Casimir inequalities for a spin-½ Heisenberg strip with five sites, one hexagon and one pendant spin per cell

Each cell n ∈ ℤ has spins aₙ, bₙ, cₙ, dₙ and fₙ of length ½ (ħ = 1), and

H = Σₙ [aₙ·bₙ + aₙ·dₙ + dₙ·bₙ₊₁ + bₙ·cₙ + cₙ·aₙ₊₁ + dₙ·fₙ].

Bound the ground-state energy per cell, e, in exact rationals by adding angular momenta.

Bounds and percentage ranges are rounded outwards (lower ends down, upper ends up). The gap and percentages come from the printed bounds.

Averaged over n, let x = ⟨aₙ·bₙ⟩, y = ⟨aₙ·dₙ + dₙ·bₙ₊₁⟩/2, z = ⟨bₙ·cₙ + cₙ·aₙ₊₁⟩/2 and u = ⟨dₙ·fₙ⟩, so that e = x + 2y + 2z + u. A block here is two groups of spins, with one coupling inside each and one between them. The pairs in a group of total length A add up to [A(A + 1) − Σs(s + 1)]/2, and groups of lengths A ≥ B have a scalar product in [−B(A + 1), AB]. A block's lowest level, averaged over its images under the lattice's symmetries, is a linear inequality on the means, and a linear program combines these.

Single bonds give x ≥ −3/4, y ≥ −3/4, z ≥ −3/4 and u ≥ −3/4, so e ≥ −3/4 − 3/2 − 3/2 − 3/4 = −9/2 = −4.5.

Blocks of three spins:
- b₁·(a₁ + c₁) ≥ −½×(1 + 1), so x + z ≥ −1 (the last optimum had −3/2).
- d₁·(a₁ + b₂) ≥ −½×(1 + 1), so y ≥ −1/2 (was −3/4).
- d₁·(f₁ + b₂) ≥ −½×(1 + 1), so y + u ≥ −1 (was −3/2).
- c₁·(b₁ + a₂) ≥ −½×(1 + 1), so z ≥ −1/2 (was −3/4).
Then e = (x + z) + y + (y + u) + z ≥ −1 − 1/2 − 1 − 1/2 = −3. An optimal point is x = −1/2, y = −1/2, z = −1/2, u = −1/2.

Blocks of four spins:
- d₁·(a₁ + f₁ + b₂) ≥ −½×(3/2 + 1), so 2y + u ≥ −5/4 (was −3/2).
Then e = (x + z) + (2y + u) + z ≥ −1 − 5/4 − 1/2 = −11/4 = −2.75. An optimal point is x = −1/2, y = −1/4, z = −1/2, u = −3/4. Such blocks of five or six gain nothing in x, y, z and u alone.

All two-group blocks of up to six among seven consecutive spins (ordered a₁, b₁, c₁, d₁, f₁, a₂, …), with 21 unknowns, stay at −11/4.

From above, take products of blocks in which two groups at full length are coupled to their least total spin. The projection theorem gives the moments, and a bond between blocks has their product. Periods of 1 and 2 cells were searched.
- Single spins, repeated every two cells: point a₁, c₁, f₁, b₂, d₂ up and b₁, d₁, a₂, c₂, f₂ down. Then x = −1/4, y = −1/4, z = −1/4 and u = −1/4, so e ≤ −3/2 = −1.5.
- Pairs, repeated every two cells: couple a₁ with b₁ to a singlet, so that ⟨a₁·b₁⟩ = −3/4; likewise c₁ with a₂; likewise d₁ with f₁; likewise b₂ with c₂; likewise d₂ with f₂. Then x = (−3/4 + 0)/2 = −3/8, y = 0, z = (2×0 − 2×3/4)/4 = −3/8 and u = −3/4, so e ≤ −15/8 = −1.875.
- Up to five spins: nothing lower was found.

Numerically, locally translation-invariant density matrices on 11 spins certify e ≥ −2.418 (1 s for the best cluster tried), and a matrix-product state of bond dimension 32 certifies e ≤ −2.355 (1 s). The gap between the rational bounds −11/4 and −15/8 is 0.875, about 37% of |e| ≈ 2.355. By the numerical bounds, the rational lower bound's own error is 37 to 46% of that gap.

The matrix-product state has x = −0.370, y = −0.274, z = −0.428 and u = −0.582 (uncertified). Its excess over −11/4 is the sum of each inequality's slack times its multiplier:

inequality | slack | multiplier | product
x + z ≥ −1 | 0.202 | 1 | 0.202
2y + u ≥ −5/4 | 0.120 | 1 | 0.120
z ≥ −1/2 | 0.072 | 1 | 0.072

These products, from the rounded means, add up to 0.394.

With coupling J on the u bonds, e = x + 2y + 2z + Ju. Other blocks then matter too:
- b₂·(d₁ + a₂ + c₂) ≥ −½×(3/2 + 1), so x + y + z ≥ −5/4.

J | optimal x, y, z, u | e ≥
0 to 1/2 | −1/4, −1/2, −1/2, −1/4 | −9/4 − (1/4)J
1/2 to 4 | −1/2, −1/4, −1/2, −3/4 | −2 − (3/4)J